A sum of squares for two coupled anharmonic coordinates

(a) A particle in two dimensions has H = −∇² + V with V = 4x⁴ + 9y⁴ + x²/2 − 9xy − y²/4 (ħ²/2m = 1). E₀ is its lowest energy. Enclose E₀ between a sum of squares and a Gaussian.
(b) As in (a), with V = 4x⁴ + 9y⁴ + x²/2 − 9xy − y².
(c) As in (a), with V = 4x⁴ + 9y⁴ + x²/2 − 9xy − 2y².

Bounds are rounded outwards (lower ones down, upper ones up). Gaps and percentages come from the rounded numbers as printed.

(a) For any real vector field W, H = ΣAᵢ†Aᵢ + U with Aᵢ = ∂ᵢ + Wᵢ and U = V + div W − |W|². So E₀ ≥ min U.

W = (x, y) has div W = 2 and |W|² = x² + y², so
  U = 4x⁴ + 9y⁴ − x²/2 − 9xy − 5y²/4 + 2
    = 4(x² − y²/8 − 9/16)² + (143/16)(y² − 93/286)² + (xy − 1/2)² + 4(x − y)² − 527/1144
and E₀ ≥ −527/1144 > −0.47.

W = (3x/2 − 5y/4, 2y − 5x/4) has div W = 7/2 and |W|² = 61x²/16 − 35xy/4 + 89y²/16, so
  U = 4x⁴ + 9y⁴ − 53x²/16 − xy/4 − 93y²/16 + 7/2
    = 4(x² − y²/16 − 53/128)² + (575/64)(y² − 67/200)² + (1/2)(xy − 1/4)² + 5679/3200
and E₀ ≥ 5679/3200 > 1.77.

Upper bound. Let ψ² be Gaussian with covariance C = [[α, κ], [κ, β]] and mean 0, so that its kinetic energy is tr C⁻¹/4. Here ⟨V⟩ = 12α² + 27β² + α/2 − 9κ − β/4. With α = 1/5, β = 1/5 and κ = 3/50, E₀ ≤ (125/91 + 125/91) + (12/25 + 27/25 + 1/10 − 27/50 − 1/20) = 34737/9100 < 3.82.

So 1.77 ≤ E₀ ≤ 3.82, a gap of 40% of the zero-point energy (5.16). Numerically (uncertified) E₀ ≈ 3.620. On the same scale the lower bounds −0.47 and 1.77 miss it by 79% and 36%, and the upper by 3.9%.

(b) W = (x, y) has div W = 2 and |W|² = x² + y², so
  U = 4x⁴ + 9y⁴ − x²/2 − 9xy − 2y² + 2
    = 4(x² − 3y²/8 − 7/16)² + (135/16)(y² − 101/270)² + 3(xy − 1/2)² + 3(x − y)² − 94/135
and E₀ ≥ −94/135 > −0.70.

W = (4x/3 − 4y/3, 2y − 4x/3) has div W = 10/3 and |W|² = 32x²/9 − 80xy/9 + 52y²/9, so
  U = 4x⁴ + 9y⁴ − 55x²/18 − xy/9 − 61y²/9 + 10/3
    = 4(x² − y²/24 − 61/144)² + (1295/144)(y² − 427/1110)² + (1/3)(xy − 1/6)² + x²/3 + 6371/4995
and E₀ ≥ 6371/4995 > 1.27.

Upper bound. Here ⟨V⟩ = 12α² + 27β² + α/2 − 9κ − β. With α = 1/5, β = 1/5 and κ = 3/50, E₀ ≤ (125/91 + 125/91) + (12/25 + 27/25 + 1/10 − 27/50 − 1/5) = 8343/2275 < 3.67.

So 1.27 ≤ E₀ ≤ 3.67, a gap of 46% of the zero-point energy (5.25). Numerically (uncertified) E₀ ≈ 3.466. On the same scale the lower bounds −0.70 and 1.27 miss it by 79% and 42%, and the upper by 3.9%.

(c) W = (x, y) has div W = 2 and |W|² = x² + y², so
  U = 4x⁴ + 9y⁴ − x²/2 − 9xy − 3y² + 2
    = 4(x² − 3y²/8 − 7/16)² + (135/16)(y² − 13/30)² + 3(xy − 1/2)² + 3(x − y)² − 11/10
and E₀ ≥ −11/10 = −1.1.

W = (5x/3 − 4y/3, 5y/3 − 4x/3) has div W = 10/3 and |W|² = 41x²/9 − 80xy/9 + 41y²/9, so
  U = 4x⁴ + 9y⁴ − 73x²/18 − xy/9 − 59y²/9 + 10/3
    = 4(x² − y²/24 − 73/144)² + (1295/144)(y² − 83/222)² + (1/3)(xy − 1/6)² + 346/333
and E₀ ≥ 346/333 > 1.03.

Upper bound. Here ⟨V⟩ = 12α² + 27β² + α/2 − 9κ − 2β. With α = 1/5, β = 1/5 and κ = 3/50, E₀ ≤ (125/91 + 125/91) + (12/25 + 27/25 + 1/10 − 27/50 − 2/5) = 7888/2275 < 3.47.

So 1.03 ≤ E₀ ≤ 3.47, a gap of 45% of the zero-point energy (5.40). Numerically (uncertified) E₀ ≈ 3.249. On the same scale the lower bounds −1.10 and 1.03 miss it by 81% and 41%, and the upper by 4.1%.